The best shape of cluster for the ionic Hubbard model on the tetragonal lattice of chains at n = 1

Spin-½ electrons move on an infinite three-dimensional lattice with sites A and B in each cell. Each cell's bonds, with the far end's cell offset in brackets, are of two types:
  α (chains): A–B, B–A(0,1,1), with t = 1
  β (between chains): B–A(1,0,0), B–A(0,1,0), B–A(0,0,1), A–B(1,−1,−1), with t = 0.5
Each site has six bonds.

  H = −Σ_bonds t T_ij + Σ_sites [(U/2) q_i² + ε q_i],

with T_ij = Σ_σ (c†_iσ c_jσ + h.c.) and q_i = n_i − 1. Here U = 16; ε = −3 on A; ε = 3 on B. There is n = 1 electron per site, and e is the ground-state energy per site.

Which of these clusters of six sites gives the highest lower bound on e? Sites are named by position, so B100 is site B of cell (1,0,0).
  (a) A012 B012 A021 B101 B110 A111
  (b) A000 B000 A001 A010 A011 A100
  (c) B000 B001 B010 A011 B011 B100
  (d) A000 B000 A011 B011 A012 B101
  (e) B011 A012 B012 B101 B110 A111
  (f) A000 B000 B001 A011 B011 A012
  (g) A000 B000 A001 B001 A011 A012
  (h) A011 B011 B100 A101 B101 A111
  (i) A011 B011 A022 B100 A111 B111

Bounds are rounded outwards (lower ones down, upper ones up). Gaps come from the printed numbers.

Averaging a ground state over the lattice's symmetries keeps its energy and gives equivalent terms equal means. So if a cluster operator h has the same total coefficient, for each type of term, as one cell of H − μ Σ q_i, then 2e = ⟨h⟩, which is at least the lowest level λ of h over all sectors of particle number and Sᶻ. Each bound has its own best μ, and a cluster's means refer to a mixture of the lowest states of h with the right density. A cell has two α bonds and four β bonds, so with the sites numbered as listed, equal weights are:
cluster | bonds | shape | weight of a bond (α, β) | of a site (A, B)
(a) | α 12, β 14 35 46 56 | path | 2, 1 | 1/3, 1/3
(b) | α 12 25, β 23 24 26 | star | 1, 4/3 | 1/5, 1
(c) | α 14 45, β 24 34 46 | star | 1, 4/3 | 1, 1/5
(d) | α 12 23 34, β 45 56 | path | 2/3, 2 | 1/3, 1/3
(e) | α 23, β 12 16 24 46 56 | 4-ring, two dangling sites | 2, 4/5 | 1/2, 1/4
(f) | α 12 24 36 45, β 34 56 | 4-ring, two dangling sites | 1/2, 2 | 1/3, 1/3
(g) | α 12 25 34 46, β 23 45 | 4-ring, two dangling sites | 1/2, 2 | 1/4, 1/2
(h) | α 12 36 45, β 13 26 34 56 | two 4-rings | 2/3, 1 | 1/3, 1/3
(i) | α 12 23 45 56, β 14 25 36 | two 4-rings | 1/2, 4/3 | 1/3, 1/3

Upper bounds come from trial states. Uncorrelated sites, filled at random so as to minimize just the on-site terms, have energy 0. A Hartree–Fock state (local spins up to 0.48, hardly any net spin) gives e ≤ −0.2100. Separate rods holding 2/3 of the bonds, in matrix-product states of bond dimension 120, give e ≤ −0.2146. A gap is the distance from a lower bound to −0.2146, relative to the energy 0.2146 gained over the uncorrelated sites.

Each bound is at its best μ. N lists the particle numbers in one optimal mixture, with uncertified probabilities.
cluster | equal weights | optimized weights | gap | N | seconds
(a) | −1.3996 | −0.9193 | 328% | 5 (0.035), 6 (0.929), 7 (0.036) | 1
(b) | −0.4478 | −0.4368 | 104% | 6 (0.95), 7 (0.05) | 0.3
(c) | −0.4478 | −0.4368 | 104% | 5 (0.05), 6 (0.95) | 0.3
(d) | −0.9362 | −0.7722 | 260% | 5 (0.01), 6 (0.98), 7 (0.01) | 0.5
(e) | −1.1567 | −0.7417 | 246% | 5 (0.10), 6 (0.90) | 0.7
(f) | −0.8986 | −0.6406 | 199% | 5 (0.033), 6 (0.924), 7 (0.039), others (0.004) | 1
(g) | −0.7128 | −0.6286 | 193% | 4 (0.01), 6 (0.88), 7 (0.11) | 0.5
(h) | −0.6434 | −0.6045 | 182% | 6 | 0.4
(i) | −0.6434 | −0.6045 | 182% | 6 | 0.4

Clusters (b) and (c) tie for best either way. More bonds do not settle it: (h) has 7, against 5 in (b). Reweighting helps (a) most, by 0.4803.

The weights of (a), at μ = −2.26, round to
  h = −2 T_12 − 1.67 T_14 − 0.01 T_35 − 0.25 T_46 − 0.07 T_56 + 7.88 q_1² + 0.12 q_6² + 4.5 q_2² + 3.29 q_4² + 0.21 q_5² − 0.78 q_1 + 0.04 q_6 + 3.12 q_2 + 2.01 q_4 + 0.13 q_5.
With 0, 1, 2, … electrons the lowest levels are about 11.48, 1.99, −0.86, −1.62, −1.792, −1.837, −1.839, −1.835, −1.60, −1.23, 3.48, 10.84, 20.52. The proved minimum gives e ≥ −1.8388/2 = −0.9194. A separate certificate, not shown, has less rounded coefficients, and its own minimum over all particle numbers gives −0.9193.

For (b), at μ = 3.48, h is the sum over rows of the coefficient times the average of the operators.
operators | equal share | mean at equal shares (uncertified) | optimized coefficient, rounded
q_i² on A, total 8:
  q_1², q_5² | 2/5 | 0.06 | 4.95
  q_3², q_4², q_6² | 3/5 | 0.02 | 3.05
q_i on A, total −6.48:
  q_1, q_5 | 2/5 | 0.02 | −3.7
  q_3, q_4, q_6 | 3/5 | 0.004 | −2.78
The terms that leave no choice add −2(T_12 + T_25)/2 − 2(T_23 + T_24 + T_26)/3 + 8 q_2² − 0.48 q_2.
The levels are about 22.96, 13.87, 9.02, 5.01, 2.90, 1.01, −0.874, −0.872, −0.843, −0.72, −0.31, 1.08, 9.04. The proved minimum gives e ≥ −0.8736/2 = −0.4368. Equal weights let ⟨q_1²⟩ exceed ⟨q_3²⟩ by 0.04, and the optimum brings both to about 0.04.

The gap 0.2222 of (b) splits among the terms of H by the difference of their uncertified means:
term | coefficient per site | mean in the bound | in the best trial state | part of the gap
T_ij on α bonds | −1 | 0.5259 | 0.3534 | 0.173
T_ij on β bonds | −1 | 0.3595 | 0.0583 | 0.301
q_i² on A | 4 | 0.0376 | 0.0322 | −0.022
q_i² on B | 4 | 0.0846 | 0.0322 | −0.210
q_i on A | −1.5 | 0.0134 | 0.0203 | −0.010
q_i on B | 1.5 | −0.0134 | −0.0203 | −0.010

Two shapes can share H, each adding its own λ. Pairing (b) with (c) gives −0.3810, with (i) −0.4230, with (f) −0.4243, with (h) −0.4349, with (d) −0.4361, with (e) −0.4366 and with (g) −0.4367, and pairing it with (a) gains nothing at this precision.

Result: −0.3810 ≤ e ≤ −0.2146, a gap of 78%. The lower bound comes from pairing (b) with (c), by a separate certificate that is not shown. The best mean-field energy found, −0.2100, is too high by 0.0046 to 0.1710.

With U tripled, the optimized bounds become (a) −0.3008, (b) −0.1373, (c) −0.1373, (d) −0.2418, (e) −0.2356, (f) −0.2059, (g) −0.2045, (h) −0.1948 and (i) −0.1948, so the lead is unchanged.